Casimir inequalities for the spin-1 Heisenberg triangular tube

Each cell n ∈ ℤ has spins aₙ, bₙ and cₙ of length 1 (ħ = 1), and

H = Σₙ [aₙ·aₙ₊₁ + bₙ·bₙ₊₁ + cₙ·cₙ₊₁ + 2 (aₙ·bₙ + bₙ·cₙ + aₙ·cₙ)].

Bound the ground-state energy per cell, e, in exact rationals by adding angular momenta.

Bounds and percentage ranges are rounded outwards (lower ends down, upper ends up). The gap and percentages come from the printed bounds.

Averaged over n, let x = ⟨aₙ·aₙ₊₁ + bₙ·bₙ₊₁ + cₙ·cₙ₊₁⟩/3 and y = ⟨aₙ·bₙ + aₙ·cₙ + bₙ·cₙ⟩/3, so that e = 3x + 6y. A block here is two groups of spins, with one coupling inside each and one between them. The pairs in a group of total length A add up to [A(A + 1) − Σs(s + 1)]/2, and groups of lengths A ≥ B have a scalar product in [−B(A + 1), AB]. A block's lowest level, averaged over its images under the lattice's symmetries, is a linear inequality on the means, and a linear program combines these.

Single bonds give x ≥ −2 and y ≥ −2, so e ≥ −6 − 12 = −18.

Blocks of three spins:
- a₂·(a₁ + a₃) ≥ −1×(2 + 1), so x ≥ −3/2 (the last optimum had −2).
- (a₁ + b₁ + c₁)² ≥ 0 puts its three pairs' sum at or above (0 − 3×2)/2, so y ≥ −1 (was −2).
Then e = 3x + 6y ≥ −9/2 − 6 = −21/2 = −10.5. An optimal point is x = −3/2, y = −1. Such blocks of four, five or six gain nothing in x and y alone.

Bring in the uncoupled p = ⟨aₙ·bₙ₊₁ + aₙ·cₙ₊₁ + bₙ·aₙ₊₁ + bₙ·cₙ₊₁ + cₙ·aₙ₊₁ + cₙ·bₙ₊₁⟩/6, which must cancel in the end:
- With b₁ + c₁ + a₂ of length 0, 1, 2 or 3, 3 a₁·(b₁ + c₁ + a₂) + b₁·c₁ + b₁·a₂ + c₁·a₂ is at least 0 − 3 = −3, −6 − 2 = −8, −9 + 0 = −9 or −12 + 3 = −9, so 3x + 7y + 2p ≥ −9.
- With b₁ + c₁ of length 0, 1 or 2, −2 a₂·(b₁ + c₁) + b₁·c₁ is at least 0 − 2 = −2, −2 − 1 = −3 or −4 + 1 = −3, so y − 4p ≥ −3.
Then e = (3/5)x + (4/5)(3x + 7y + 2p) + (2/5)(y − 4p) ≥ −9/10 − 36/5 − 6/5 = −93/10 = −9.3. An optimal point is x = −3/2, y = −4/5, p = 11/20.

Bring in the uncoupled q = ⟨aₙ·aₙ₊₂ + bₙ·bₙ₊₂ + cₙ·cₙ₊₂⟩/3, which must cancel in the end:
- With a₁ + b₂ + c₂ + a₃ of length 0, 1, 2, 3 or 4, 4 a₂·(a₁ + b₂ + c₂ + a₃) + a₁·b₂ + a₁·c₂ + a₁·a₃ + b₂·c₂ + b₂·a₃ + c₂·a₃ is at least −4, −11, −13, −14 or −14, so 8x + 9y + 4p + q ≥ −14.
- a₁·a₃ ≤ 1×1, so q ≤ 1.
Then e = (3/5)(3x + 7y + 2p) + (3/20)(8x + 9y + 4p + q) + (9/20)(y − 4p) − (3/20)q ≥ −27/5 − 21/10 − 27/20 − 3/20 = −9. An optimal point is x = −1, y = −1, p = 1/2, q = 1.

All two-group blocks of up to six among seven consecutive spins (ordered a₁, b₁, c₁, a₂, …), with 5 unknowns, stay at −9. The uncoupled p and q were picked with hindsight, by trying subsets of the means in this program's certificate.

From above, take products of blocks in which two groups at full length are coupled to their least total spin. The projection theorem gives the moments, and a bond between blocks has their product. Periods of 1, 2 and 3 cells were searched.
- Single spins, repeated every two cells: point a₁, c₁, b₂ up and b₁, a₂, c₂ down. Then x = −1 and y = (−4×1 + 2×1)/6 = −1/3, so e ≤ −5.
- Pairs: nothing lower was found.
- Up to four spins, repeated every two cells: couple b₁ + a₂ (spin 2) with a₁ to total spin 1, pointing up, so that, for example, ⟨a₁·b₁⟩ = −3/2, ⟨bᶻ₁⟩ = 3/4 and ⟨aᶻ₁⟩ = −1/2; likewise c₁ + b₂ with c₂, pointing down. Then x = (−2×3/2 − 2×3/8 − 2×9/16)/6 = −13/16 and y = (−2×3/2 − 2×9/16 + 2×3/8)/6 = −9/16, so e ≤ −93/16 = −5.8125.

Numerically, weighted clusters of 8 spins certify e ≥ −8.318 (0.2 s for the best cluster tried), and a matrix-product state of bond dimension 32 certifies e ≤ −7.691 (2 s). The gap between the rational bounds −9 and −93/16 is 3.19, about 41% of |e| ≈ 7.691. By the numerical bounds, the rational lower bound's own error is 21 to 42% of that gap.

The matrix-product state has x = −1.0649, y = −0.7494, p = 0.4311 and q = 0.6553 (uncertified). Its excess over −9, which includes its own error, is the sum of each inequality's slack times its multiplier:

inequality | slack | multiplier | product
3x + 7y + 2p ≥ −9 | 1.4217 | 3/5 | 0.8530
8x + 9y + 4p + q ≥ −14 | 1.1159 | 3/20 | 0.1674
y − 4p ≥ −3 | 0.5262 | 9/20 | 0.2368
q ≤ 1 | 0.3447 | 3/20 | 0.0517

These products, from the rounded means, add up to 1.3089.